A Schur complement for the quantum Fredrickson–Andersen model on a triangle with a tail

The bonds ⟨ij⟩ are 1–2, 1–3, 2–3, 3–4. Each site is 0 or 1 (excited, at energy δ), and at least one is excited. A site flips with amplitude −g times its number of excited neighbours. Enclose the lowest eigenvalue E₀ for
  (a) g = 1; δ = −4
  (b) g = 3 on site 4 and 1 elsewhere; δ = 4 on sites 1, 2 and −4 elsewhere

Bounds, including intermediate ones, are rounded outwards (lower ones down, upper ones up). Percentages come from the rounded numbers as printed.

(a) No off-diagonal element is positive, so by Perron–Frobenius some ground state is nonnegative and has every symmetry. Up to the site permutation (1 2), the amplitudes (with their weights) are ψ₁ on 1000 (2), ψ₂ on 0010 (1), ψ₃ on 0001 (1), ψ₄ on 1100 (1), ψ₅ on 1010 (2), ψ₆ on 1001 (2), ψ₇ on 0011 (1), ψ₈ on 1110 (1), ψ₉ on 1101 (1), ψ₁₀ on 1011 (2), ψ₁₁ on 1111 (1). The weight w counts the configurations that share an amplitude. H is symmetric for the squared norm Σ wψ², and ⟨H⟩ = Σ wψ(Hψ)/Σ wψ². On the amplitudes, H acts as
  (Hψ)₁ = −4ψ₁ − ψ₄ − ψ₅
  (Hψ)₂ = −4ψ₂ − 2ψ₅ − ψ₇
  (Hψ)₃ = −4ψ₃ − ψ₇
  (Hψ)₄ = −2ψ₁ − 8ψ₄ − 2ψ₈
  (Hψ)₅ = −ψ₁ − ψ₂ − 8ψ₅ − 2ψ₈ − ψ₁₀
  (Hψ)₆ = −8ψ₆ − ψ₉ − 2ψ₁₀
  (Hψ)₇ = −ψ₂ − ψ₃ − 8ψ₇ − 2ψ₁₀
  (Hψ)₈ = −2ψ₄ − 4ψ₅ − 12ψ₈ − ψ₁₁
  (Hψ)₉ = −2ψ₆ − 12ψ₉ − 3ψ₁₁
  (Hψ)₁₀ = −ψ₅ − 2ψ₆ − ψ₇ − 12ψ₁₀ − 2ψ₁₁
  (Hψ)₁₁ = −ψ₈ − 3ψ₉ − 4ψ₁₀ − 16ψ₁₁

Single out ψ₁₁, which has the lowest diagonal entry. Call its index a, and write Hₐₖ for the coefficient of ψₖ in (Hψ)ₐ. The block Q of the other amplitudes has no positive off-diagonal element. So for any positive vector u, it exceeds the diagonal matrix of the ratios dₖ = (Qu)ₖ/uₖ by a sum of squares. Eliminating those amplitudes then proves H ≥ E, if E is below every dₖ and Σₖ HₐₖHₖₐ/(dₖ − E) ≤ Hₐₐ − E. With u = (1, …, 1) the ratios are −6, −7, −5, −12, −13, −11, −12, −18, −14, −16, and E = −20.04 passes:
  1/(−18 + 20.04) + 9/(−14 + 20.04) + 8/(−16 + 20.04) ≤ 3.9605 ≤ −16 + 20.04 = 4.04.

With u = (1, 1, 1, 1, 1, 1, 1, 2, 4, 3) the ratios are −6, −7, −5, −14, −17, −18, −16, −15, −25/2, −40/3, and E = −19.04 passes:
  1/(−15 + 19.04) + 9/(−25/2 + 19.04) + 8/(−40/3 + 19.04) ≤ 3.0256 ≤ −16 + 19.04 = 3.04.

For an upper bound, ψ = (0, 0, 0, 1, 2, 3, 2, 6, 13, 10, 29) has Hψ = (−3, −6, −2, −20, −38, −57, −36, −111, −249, −188, −549) and ⟨H⟩ = (−20 − 152 − 342 − 72 − 666 − 3237 − 3760 − 15921)/(1 + 8 + 18 + 4 + 36 + 169 + 200 + 841) ≤ −18.9271. Second-order perturbation theory, Hₐₐ − Σₖ HₐₖHₖₐ/(Hₖₖ − Hₐₐ), gives −16 − 1/4 − 9/4 − 2 = −20.5, provably too low.

Hence −19.04 ≤ E₀ ≤ −18.9271, a gap of 3.9% of the trial energy's depth below the best unsymmetrized configuration (at −16). Numerically (uncertified) E₀ ≈ −18.9326, so the lower bound has 95% of the slack.

(b) Now
  (Hψ)₁ = 4ψ₁ − ψ₄ − ψ₅
  (Hψ)₂ = −4ψ₂ − 2ψ₅ − 3ψ₇
  (Hψ)₃ = −4ψ₃ − ψ₇
  (Hψ)₄ = −2ψ₁ + 8ψ₄ − 2ψ₈
  (Hψ)₅ = −ψ₁ − ψ₂ − 2ψ₈ − 3ψ₁₀
  (Hψ)₆ = −ψ₉ − 2ψ₁₀
  (Hψ)₇ = −3ψ₂ − ψ₃ − 8ψ₇ − 2ψ₁₀
  (Hψ)₈ = −2ψ₄ − 4ψ₅ + 4ψ₈ − 3ψ₁₁
  (Hψ)₉ = −2ψ₆ + 4ψ₉ − 3ψ₁₁
  (Hψ)₁₀ = −3ψ₅ − 2ψ₆ − ψ₇ − 4ψ₁₀ − 2ψ₁₁
  (Hψ)₁₁ = −3ψ₈ − 3ψ₉ − 4ψ₁₀

Single out ψ₇. With u = (1, 6, 2, 1, 3, 2, 2, 1, 5, 3) the ratios are 0, −5, −4, 2, −26/3, −11/2, −15/2, −9, −39/5, −29/3, and E = −10.52 passes:
  9/(−5 + 10.52) + 1/(−4 + 10.52) + 2/(−39/5 + 10.52) ≤ 2.5192 ≤ −8 + 10.52 = 2.52.

With u = (1, 21, 7, 1, 7, 3, 4, 2, 13, 7) the ratios are −4, −14/3, −4, −2, −69/7, −28/3, −35/4, −19/2, −93/13, −10, and E = −10.37 passes:
  9/(−14/3 + 10.37) + 1/(−4 + 10.37) + 2/(−93/13 + 10.37) ≤ 2.3569 ≤ −8 + 10.37 = 2.37.

For an upper bound, ψ = (0, 14, 4, 0, 4, 2, 26, 2, 1, 8, 4) has Hψ = (−4, −142, −42, −4, −42, −17, −270, −20, −12, −82, −41) and ⟨H⟩ = (−1988 − 168 − 336 − 68 − 7020 − 40 − 12 − 1312 − 164)/(196 + 16 + 32 + 8 + 676 + 4 + 1 + 128 + 16) ≤ −10.3138. Second-order perturbation theory gives −8 − 9/4 − 1/4 − 1/2 = −11, provably too low.

Hence −10.37 ≤ E₀ ≤ −10.3138, a gap of 2.4% of the trial energy's depth below the best unsymmetrized configuration (at −8). Numerically E₀ ≈ −10.3210, so the lower bound has 87% of the slack.